Finite-size gap criteria for a 5-state chain with a matrix-product ground state

On an infinite chain with the states |0⟩, |1⟩, |2⟩, |3⟩, |4⟩, Ω has amplitudes ⋯A(s₁)A(s₂)⋯, where
A(0) = [[0,1,0], [0,0,1], [−1,0,0]]
A(1) = [[0,0,1], [−1,0,0], [0,−1,0]]
A(2) = [[0,0,0], [1,0,0], [0,0,0]]
A(3) = [[1,0,0], [0,1,0], [0,0,−1]]
A(4) = [[0,1,0], [0,0,0], [1,0,0]]
In H = Σhᵢ, each h projects 2 adjacent sites on the kernel of their density matrix in Ω. Bound the bulk gap Δ.

All bounds are rounded outwards (lower ones down, upper ones up). The percentage width comes from the printed bounds, as does the percentage after “at least”, which is rounded down.

The entries of A(s₁)A(s₂) give the 2-site states that occur in Ω:
(1,1): −|01⟩ + |02⟩ − |10⟩ + |14⟩ + |33⟩ − |41⟩ + |42⟩
(1,2): |03⟩ − |11⟩ + |30⟩ + |34⟩ + |43⟩
(1,3): |00⟩ − |13⟩ + |31⟩ + |40⟩
(2,1): −|00⟩ + |04⟩ − |13⟩ + |23⟩ − |31⟩ + |32⟩
(2,2): −|01⟩ − |10⟩ − |14⟩ + |20⟩ + |24⟩ + |33⟩
(2,3): −|03⟩ − |11⟩ + |21⟩ + |30⟩
(3,1): −|03⟩ + |11⟩ − |12⟩ + |30⟩ − |34⟩ + |43⟩
(3,2): −|00⟩ − |04⟩ − |13⟩ + |31⟩ + |40⟩ + |44⟩
(3,3): −|01⟩ − |10⟩ + |33⟩ + |41⟩
They span 9 of 25 dimensions. Products of length 2 span all 3×3 matrices and 3 sites have exactly 9 zero-energy states. So on any longer stretch those differ only by their end indices, and Ω is the infinite chain's only one. The range of h is the orthogonal complement, spanned by these orthogonal vectors (squared norms in brackets):
φ₁ = |22⟩ (1)
φ₂ = |23⟩ − |32⟩ (2); φ₃ = |04⟩ + |13⟩ + |40⟩ + |44⟩ (4); φ₄ = |04⟩ − |13⟩ − |23⟩ − |32⟩ − |40⟩ + |44⟩ (6); φ₅ = |04⟩ + |13⟩ + 2|23⟩ + 4|31⟩ + 2|32⟩ − 3|40⟩ + |44⟩ (36); φ₆ = 9|00⟩ − 7|04⟩ − |13⟩ + 4|23⟩ − 7|31⟩ + 4|32⟩ − 3|40⟩ + 11|44⟩ (342)
φ₇ = |01⟩ − |10⟩ (2); φ₈ = |02⟩ − |42⟩ (2); φ₉ = |20⟩ − |24⟩ (2); φ₁₀ = |01⟩ + |10⟩ + 2|33⟩ (6); φ₁₁ = |02⟩ − 2|14⟩ − |20⟩ − |24⟩ + |42⟩ (8); φ₁₂ = 8|01⟩ + 21|02⟩ + 8|10⟩ + 6|14⟩ + 15|20⟩ + 15|24⟩ − 8|33⟩ + 24|41⟩ + 21|42⟩ (2136)
φ₁₃ = |03⟩ + |21⟩ − |34⟩ (3); φ₁₄ = |11⟩ + |21⟩ + |34⟩ (3); φ₁₅ = |03⟩ + |11⟩ − |21⟩ + 3|30⟩ − 3|43⟩ (21); φ₁₆ = 4|03⟩ − 10|11⟩ − 42|12⟩ + 3|21⟩ − 9|30⟩ + 7|34⟩ − 12|43⟩ (2163)

H² is H plus anticommutators, and only those of overlapping terms can be negative. Projectors obey {h₁,h₂} ≥ −c(h₁ + h₂), where c² is the largest eigenvalue x < 1 of h₁h₂. Its distinct blocks with such an x above 0:
On the 40 states connected to |000⟩ h₁ and h₂ have ranks 25 and 25; x = 0.824
On the 42 states connected to |001⟩ h₁ and h₂ have ranks 27 and 27; x = 0.739
On the 42 states connected to |003⟩ h₁ and h₂ have ranks 27 and 27; x = 0.831
So c ≤ 0.912: H² ≥ (1 − 2c)H has coefficient −0.824 and fails.

Finite-size criteria. Let εₘ be the least nonzero level of m consecutive terms. Here ε₃ ≥ 0.1076, so for weights wⱼ the translates of (Σwⱼhⱼ)² sum to at least ε₃(Σwⱼ)²H/3, by Cauchy–Schwarz. That sum counts the products of terms n apart with weight qₙ = Σwⱼwⱼ₊ₙ. Compared with q₁H², it lacks only products of commuting terms, which are ≥ 0, and h² = h bounds its excess.
Knabe's flat weights: w = (1, 1, 1), q = (3, 2, 1), so 2H² + H ≥ (3²/3)·0.1076H, which is empty unless ε₃ > 1/3.
Gosset and Mozgunov's j(m + 1 − j): w = (3, 4, 3), q = (34, 24, 9), so 24H² + 10H ≥ (10²/3)·0.1076H, which is empty unless ε₃ > 3/10.

The transfer map E(X) = ΣA(s)XA(s)ᵀ is [[1,2,1], [2,1,1], [2,1,1]] on X₁₁,X₂₂,X₃₃ and [[1,1,−1], [1,−1,−1], [0,−1,−1]] on X₁₂,X₂₃,X₃₁ (likewise transposed). From (x + 2)²(x + 1)x(x − 4)(x² − x − 1)² = 0 its top eigenvalue is λ = 4, with left eigenvector L = diag(8, 7, 5) and right R = diag(1, 1, 1). The next in modulus is −2, so the correlation length is 1.44.

Upper bound. Superpose, with phases zˣ = e^(ikx), the states in which site x has B in place of A, where B(0) = e₁₁ + 3e₂₂, B(1) = 4e₁₂, B(2) = 0, B(3) = 2e₁₃ − 3e₃₂, B(4) = −2e₁₁ in matrix units eᵢⱼ. A term of H feels only the copies with B under it, and each φ with N ≠ 0 contributes:
φ | N = ⟨φ|BA + zAB⟩ | tr(N†LNR)/‖φ‖²
φ₂ | 2ze₂₃ + 3e₃₁ | 73/2
φ₃ | e₁₂ − 2ze₂₃ + ze₃₁ | 41/4
φ₄ | −3e₁₂ + (3−z)e₃₁ | 61/3 − 5 cos k
φ₅ | (1+4z)e₁₂ + 2ze₂₃ + (6−3z)e₃₁ | 389/36 − (29/9) cos k
φ₆ | (−4−7z)e₁₂ + (27+10z)e₂₃ + (−33−48z)e₃₁ | 11644/171 + (10034/171) cos k
φ₇ | −3e₁₃ + (−3+z)e₂₁ − ze₃₂ | 147/2 − 21 cos k
φ₈ | 3e₂₁ | 63/2
φ₉ | 3ze₂₁ | 63/2
φ₁₀ | (1+4z)e₁₃ + (−3−z)e₂₁ + (−6−z)e₃₂ | 391/6 + (83/3) cos k
φ₁₁ | (3−3z)e₂₁ | 63/4 − (63/4) cos k
φ₁₂ | (8−16z)e₁₃ + (39−11z)e₂₁ + (24+16z)e₃₂ | 9107/1068 − (2107/1068) cos k
φ₁₃ | (−1+2z)e₁₁ + (3+z)e₂₂ − 2ze₃₃ | 130/3 + (10/3) cos k
φ₁₄ | (−2−2z)e₁₁ | 64/3 + (64/3) cos k
φ₁₅ | (−3+3z)e₁₁ + (3−2z)e₂₂ + (−9−8z)e₃₃ | 320/7 + (164/7) cos k
φ₁₆ | (−68−23z)e₁₁ + (12+13z)e₂₂ + (27−32z)e₃₃ | 24.12 + 8.584 cos k
The sum 506.4 + 96.08 cos k, over λ²tr(LR) = 320, is the energy per site: 1.282 at k = π. Copies 0,1,2,3 sites apart overlap by 77/20, −93/80, 57/64, −219/640, and the Fourier sum of all overlaps is the squared norm per site, 3593/380. So Δ ≤ 0.136. The single mode Σₓe^(ikx)(Oₓ − ⟨O⟩)Ω with O = |0⟩⟨1| and k = 0 gives 0.521. Optimizing B on 1, 2, 3 sites (36, 180, 900 parameters, 7 s) gives Δ ≤ 0.127, 0.104, 0.101 at k = π.

The lower bounds from each length follow, but no length makes a finite-size criterion positive. A semidefinite program also finds a γ for which H² − γH splits into positive m-term pieces and positive distant products, so Δ ≥ γ.
m | largest matrix | εₘ ≥ | unknowns in the program | γ | seconds
2 | 42 | 0.0883 | 47 | fails (≈ −0.55) | 0.07
3 | 209 | 0.1076 | 2264 | 0.0324 | 6

So 0.0324 ≤ Δ ≤ 0.101, a width of 68% of the upper bound. The level ε₃ exceeds Δ by at least 6.5%.